A local energy with a node for an octic potential on the half-line

(a) A particle on the half-line x > 0, with ψ(0) = 0, has H = −d²/dx² + V with V = 2x⁸ + 9x⁴ + x² (ħ²/2m = 1). E₀ < E₁ < … are its levels. Bound the excited level E₁.
(b) As in (a), with V = 2x⁸ + 9x⁴ + 4x².

Bounds are rounded outwards (lower ones down, upper ones up). Gaps and percentages come from the rounded numbers as printed.

(a) Writing ψ = xf(x) makes f a radial function in 3 dimensions, with ∇²f = f″ + 2f′/x and weight x².

Let ξ = P exp(−∫W dx) have one node in x > 0. States that vanish at ξ's node form a subspace of codimension one, on which Barta's argument works on each side, so E₁ ≥ inf U with U = Hξ/ξ = V + div W − W² + (2WP′ − ∇²P)/P and div W = W′ + 2W/x. W is chosen to cancel the pole, and primes mean d/dx.

Take P = x² − 1/3 and W = 9x/2. Then
  2WP′ − ∇²P = 18x² − 6 = 18(x² − 1/3)
  V + div W − W² = 2x⁸ + 9x⁴ − 77x²/4 + 27/2
  U = 2x⁸ + 9x⁴ − 77x²/4 + 63/2
  U − 68/3 = 2x⁸ + 9x⁴ − 77x²/4 + 53/6 = 2(x⁴ − 2/3)² + (35/3)(x² − 33/40)² + 11/2880 ≥ 0
so E₁ ≥ 68/3 > 22.66.

Take P = x² − 11/30 and W = 3x³/2 + 779x/220. Then
  2WP′ − ∇²P = 6x⁴ + 779x²/55 − 6 = (6x² + 180/11)(x² − 11/30)
  V + div W − W² = 2x⁸ − 9x⁶/4 − 357x⁴/220 − 195441x²/48400 + 2337/220
  U = 2x⁸ − 9x⁶/4 − 357x⁴/220 + 94959x²/48400 + 5937/220
  U − 5937/220 = 2x⁸ − 9x⁶/4 − 357x⁴/220 + 94959x²/48400 = 2x⁴(x² − 1)² + (7/4)x²(x² − 797/770)² + 1844x²/21175 ≥ 0
so E₁ ≥ 5937/220 > 26.98.

Upper bound. The eigenvalues of H on any two-dimensional subspace, its Ritz values, lie above E₀ and E₁ in turn. Take φ = e^(−5x²/2) and the orthogonal χ = (x² − 3/10)φ. Matrix elements are taken as (g, Hh) = ∫(g′h′ + Vgh). Averaging over the normalized φ², ⟨xⁿ⁺²⟩/⟨xⁿ⟩ = (n + 3)/10, so ⟨x²⟩ = 3/10, ⟨x⁴⟩ = 3/20, ⟨x⁶⟩ = 21/200, ⟨x⁸⟩ = 189/2000, ⟨x¹⁰⟩ = 2079/20000 and ⟨x¹²⟩ = 27027/200000. Then
  (φ, Hφ) = ⟨2x⁸ + 9x⁴ + 26x²⟩ = 189/1000 + 27/20 + 39/5 = 9339/1000
  (φ, Hχ) = ⟨2x¹⁰ − 3x⁸/5 + 9x⁶ + 233x⁴/10 − 89x²/5⟩ = 2079/10000 − 567/10000 + 189/200 + 699/200 − 267/50 = −468/625
  (χ, Hχ) = ⟨2x¹² − 6x¹⁰/5 + 459x⁸/50 + 103x⁶/5 − 3479x⁴/100 + 617x²/50⟩ = 27027/100000 − 6237/50000 + 86751/100000 + 2163/1000 − 10437/2000 + 1851/500 = 82977/50000
  ‖χ‖² = ⟨x⁴ − 3x²/5 + 9/100⟩ = 3/20 − 9/50 + 9/100 = 3/50
The Ritz values solve (E − 9339/1000)(E − 27659/1000) = 146016/15625, so E₀ ≤ 18499/1000 − √((229/25)² + 146016/15625) < 8.85 and E₁ ≤ 18499/1000 + √((229/25)² + 146016/15625) < 28.16.

So 26.98 ≤ E₁ ≤ 28.16, a gap of 6.3% of the spacing E₁ − E₀ (18.7). Numerically (uncertified) E₁ ≈ 27.426. On the same scale the lower bounds 22.66 and 26.98 miss it by 25% and 2.4%, and the upper by 3.9%.

(b) Take P = x² − 1/3 and W = 9x/2. Then
  2WP′ − ∇²P = 18x² − 6 = 18(x² − 1/3)
  V + div W − W² = 2x⁸ + 9x⁴ − 65x²/4 + 27/2
  U = 2x⁸ + 9x⁴ − 65x²/4 + 63/2
  U − 25 = 2x⁸ + 9x⁴ − 65x²/4 + 13/2 = 2(x⁴ − 11/20)² + (56/5)(x² − 325/448)² + 67/89600 ≥ 0
so E₁ ≥ 25.

Upper bound. Take φ = e^(−5x²/2) and the orthogonal χ = (x² − 3/10)φ. Averaging over the normalized φ², ⟨xⁿ⁺²⟩/⟨xⁿ⟩ = (n + 3)/10, so ⟨x²⟩ = 3/10, ⟨x⁴⟩ = 3/20, ⟨x⁶⟩ = 21/200, ⟨x⁸⟩ = 189/2000, ⟨x¹⁰⟩ = 2079/20000 and ⟨x¹²⟩ = 27027/200000. Then
  (φ, Hφ) = ⟨2x⁸ + 9x⁴ + 29x²⟩ = 189/1000 + 27/20 + 87/10 = 10239/1000
  (φ, Hχ) = ⟨2x¹⁰ − 3x⁸/5 + 9x⁶ + 263x⁴/10 − 187x²/10⟩ = 2079/10000 − 567/10000 + 189/200 + 789/200 − 561/100 = −711/1250
  (χ, Hχ) = ⟨2x¹² − 6x¹⁰/5 + 459x⁸/50 + 118x⁶/5 − 3659x⁴/100 + 1261x²/100⟩ = 27027/100000 − 6237/50000 + 86751/100000 + 1239/500 − 10977/2000 + 3783/1000 = 89277/50000
  ‖χ‖² = ⟨x⁴ − 3x²/5 + 9/100⟩ = 3/20 − 9/50 + 9/100 = 3/50
The Ritz values solve (E − 10239/1000)(E − 29759/1000) = 168507/31250, so E₀ ≤ 19999/1000 − √((244/25)² + 168507/31250) < 10.0 and E₁ ≤ 19999/1000 + √((244/25)² + 168507/31250) < 30.1.

So 25.0 ≤ E₁ ≤ 30.1, a gap of 26% of the spacing E₁ − E₀ (19.4). Numerically (uncertified) E₁ ≈ 29.28. On the same scale the lower bound misses it by 22%, and the upper by 4.2%.